An off-centre donor in a parabolic wire

The confinement has ω_x = 0.25 and ω_y = 0.25. In effective atomic units and without spin, H = ½p² + 0.03125(x − 0.5)² + 0.03125y² − 1/r. Enclose E, the lowest level with odd parity under y → −y and even parity under z → −z, in the 3D continuum.

Bounds, including intermediate ones, are rounded outwards (lower ones down, upper ones up). Gaps and percentages come from the printed numbers.

Expanded, H = H₀ − 1/r with H₀ = ½p² + 0.03125ρ² − 0.03125x + 0.0078125, where ρ² = x² + y². Its normal modes have Ω = 0.25 along x; Ω = 0.25 along y, with one quantum of 0.25 for the odd parity, and motion along z is free. So its spectrum in the sector starts at E₀ = 0.5.

Dropping the harmonic terms leaves the Coulomb level n = 2, so E ≥ −1/8. Giving 0.285p² to the attraction puts its level n = 2 at −0.125/0.57. Then H₀ − 0.285p² starts at 0.5·√0.43 ≥ 0.3278. Together, E ≥ 0.1085. From above, the trial function r e^(−λr) with nℓ, abs(m) = 2p, 1 has ⟨H⟩ = 0.5λ² − 0.5λ + 0.0078125 + 0.1875/λ², and λ = 0.94 gives E ≤ 0.1919.

To prove E ≥ ε, show that H − ε has no negative eigenvalue. For a share t of the kinetic energy, write H − ε = [t(p² + λ²)/2 − 1/r] + W. The bracket is diagonal in the Sturmians, which are Coulomb functions with the common exponent λ and ⟨1/r⟩ = 1. Its entries are tλn − 1, with n = radial nodes + ℓ + 1, so only the first few are negative. If W ≥ 0, then W ≥ WP(PWP)⁻¹PW for any projector P (Aronszajn), and with P on a few Sturmians that leaves a finite matrix. For one function φ, with w = ⟨s, Wφ⟩ on each Sturmian s, the determinant changes sign, so that one negative eigenvalue is lifted, if ⟨φ, Wφ⟩ + Σw²/(tλn − 1) < 0. Sturmians left out of a table have w = 0.

Take t = 0.456, λ = 1 and ε = 0.14. Then H₀ − 0.228p² starts at 0.5·√0.544 ≥ 0.36878. That is at least ε + tλ²/2 = 0.368, so W ≥ 0. For the single Sturmian φ with nℓ, abs(m) = 2p, 1,
  Wφ = [1.088/r − 0.6321875 + 0.03125ρ² − 0.03125x]φ.
The table has each operator's element between s and φ at λ = 1. By scaling, w is their sum with the weights −0.6321875, 0.03125 and −0.03125, plus 1.088 for s = φ.
s (nℓ, abs(m)) | overlap | ρ² | x | w | tλn − 1 | w²/(tλn − 1)
2p, 1 | 2 | 12 | 0 | 0.1986 | −0.088 | −0.4482
3p, 1 | −1 | −18 | 0 | 0.06969 | 0.368 | 0.01320
3d, 2 | 0 | 0 | −3 | 0.09375 | 0.368 | 0.02388
4p, 1 | 0 | 18√10/5 | 0 | 0.3558 | 0.824 | 0.1536
4d, 2 | 0 | 0 | √6/2 | −0.03827 | 0.824 | 0.0018
4f, 1 | 0 | −8√15/5 | 0 | −0.1936 | 0.824 | 0.04549
5p, 1 | 0 | −6√5/5 | 0 | −0.08385 | 1.28 | 0.005493
5f, 1 | 0 | 2√30/5 | 0 | 0.06847 | 1.28 | 0.003663
The last column and ⟨φ, Wφ⟩ = 0.1986 add up to −0.0025 < 0. That lifts the bracket's only negative entry, so E ≥ 0.14.

A mixture φ = Σ c·s does better, at t = 0.39, λ = 1.1 and ε = 0.15. Then H₀ − 0.195p² starts at 0.5·√0.61 ≥ 0.39051. That covers ε + tλ²/2 = 0.38595. With ⟨X⟩ for ⟨s, Xφ⟩ at λ = 1.1,
  w = ⟨s, Wφ⟩ = 0.671·n·c − 0.7471875⟨1⟩ + 0.03125⟨ρ²⟩ − 0.03125⟨x⟩.
s (nℓ, abs(m)) | c | ⟨1⟩ | ⟨ρ²⟩ | ⟨x⟩ | w | tλn − 1 | w²/(tλn − 1)
2p, 1 | 15 | 30.000 | 162.60 | 2.4793 | 2.7181 | −0.142 | −52.029
3p, 1 | −3 | −20.381 | −256.64 | −3.7190 | 1.2856 | 0.287 | 5.7588
3d, 2 | −1 | −2.72727 | −27.0473 | −44.7147 | 0.57689 | 0.287 | 1.1596
4p, 1 | −1 | 0.67583 | 151.71 | 2.3521 | 1.4785 | 0.716 | 3.0530
4d, 2 | 0 | 1.11340 | 33.1261 | 21.1156 | −0.45659 | 0.716 | 0.291
4f, 3 | 0 | 0 | 0 | 4.9587 | −0.15496 | 0.716 | 0.0335
4f, 1 | 1 | 3.6364 | −53.968 | −1.2803 | −1.6796 | 0.716 | 3.9400
5p, 1 | 0 | 1.9285 | 3.2218 | −0.55440 | −1.3229 | 1.145 | 1.5284
5d, 2 | 0 | 0 | −17.707 | 3.5407 | −0.66399 | 1.145 | 0.38505
5f, 3 | 0 | 0 | 0 | −1.75316 | 0.054786 | 1.145 | 0.00262
5f, 1 | 0 | −1.28565 | −7.62191 | 0.452663 | 0.70829 | 1.145 | 0.43814
5g, 2 | 0 | 0 | 8.5191 | −6.0490 | 0.45525 | 1.145 | 0.181
6p, 1 | 0 | 0 | −38.534 | 0 | −1.2042 | 1.574 | 0.92128
6d, 2 | 0 | 0 | 3.6144 | −3.1047 | 0.20997 | 1.574 | 0.0280
6f, 1 | 0 | 0 | 29.640 | 0 | 0.92625 | 1.574 | 0.54507
6g, 2 | 0 | 0 | −2.6940 | 1.9129 | −0.14397 | 1.574 | 0.0132
6h, 1 | 0 | 0 | −24.0957 | 0 | −0.75299 | 1.574 | 0.36022
7p, 1 | 0 | 0 | 11.290 | 0 | 0.35281 | 2.003 | 0.0621
7f, 1 | 0 | 0 | −9.3401 | 0 | −0.29188 | 2.003 | 0.0425
7h, 1 | 0 | 0 | 6.9558 | 0 | 0.21737 | 2.003 | 0.0236
Here Σ cw = 33.18 and the last column sums to −33.26. Their total is negative, so E ≥ 0.15.

Now P takes all Sturmians with n ≤ N. The upper bound is Rayleigh–Ritz's in the same shells, with its own λ, and both are checked in interval arithmetic.
N | functions | λ | t | lower | upper | gap/binding | seconds, given λ
2 | 1 | 1 | 0.456 | 0.140 | 0.192 | 0.15 | 0.02
3 | 3 | 1.4 | 0.283 | 0.1459 | 0.170 | 0.070 | 0.02
4 | 7 | 1.2 | 0.35 | 0.1498 | 0.1580 | 0.024 | 0.02
6 | 22 | 1.2 | 0.347 | 0.15357 | 0.15446 | 0.0026 | 0.03
8 | 50 | 1.2 | 0.347 | 0.153976 | 0.154095 | 3.4e-4 | 0.04
11 | 125 | 1.5 | 0.248 | 0.1540585 | 0.1540630 | 1.3e-5 | 0.1
15 | 308 | 1.5 | 0.248 | 0.15406118 | 0.15406129 | 3.2e-7 | 0.7
λ and t are only roughly tuned in each row, so a row can do worse than an earlier bound. The binding energy obeys 0.34593871 ≤ E₀ − E ≤ 0.34593882, and relative gaps use its lower end. The earlier lower bounds fall short of the best upper one by 81% (free atom), 13% (shared kinetic energy), 4.1% (one-function projection) and 1.2% (mixture).

Perturbation theory from −1/8 adds 97/128 at first order, and −6.6 (ℓ = 1), −39/512 (ℓ = 2) and −0.65 (ℓ = 3) at second order. Its total, −6.69, is below the best lower bound by 1980% of the binding energy.

Keeping only the lowest angular momenta, at N = 11 and the same λ, with t searched afresh:
max ℓ | its weight in ψ at N = 15 (uncertified) | lower | upper
1 | 0.9598 | 0.1456 | 0.169
2 | 0.0120 | 0.1493 | 0.165
3 | 0.0261 | 0.15346 | 0.1553
4 | 5.3e-4 | 0.15367 | 0.15493
5 | 0.0014 | 0.153993 | 0.15419

The best Ritz function's moments (uncertified), with the first trial's in brackets, are ⟨1/r⟩ ≈ 0.431 (0.470), ⟨x²⟩ ≈ 1.56 (1.70), ⟨y²⟩ ≈ 4.43 (5.09), ⟨z²⟩ ≈ 2.66 (1.70) and ⟨x⟩ ≈ 0.275 (0).

Varying the offset, which leaves E₀ the same:
offset | binding at least | at most
0.05 | 0.34944 | 0.34945
0.3 | 0.34819 | 0.34820
0.5 | 0.34593 | 0.34594
0.65 | 0.34351 | 0.34352

The sector's lowest level of H + gx is concave in g, and its slope is the mean ⟨x⟩. So the chords between lower bounds at ±g and E ≤ 0.15406129 enclose that mean.
g | lower at g | lower at −g | mean ≥ | ≤
0.009 | 0.15617291 | 0.15122541 | 0.234 | 0.316
0.0009 | 0.15430477 | 0.15381034 | 0.2705 | 0.2789
0.00009 | 0.15408586 | 0.15403641 | 0.2730 | 0.2765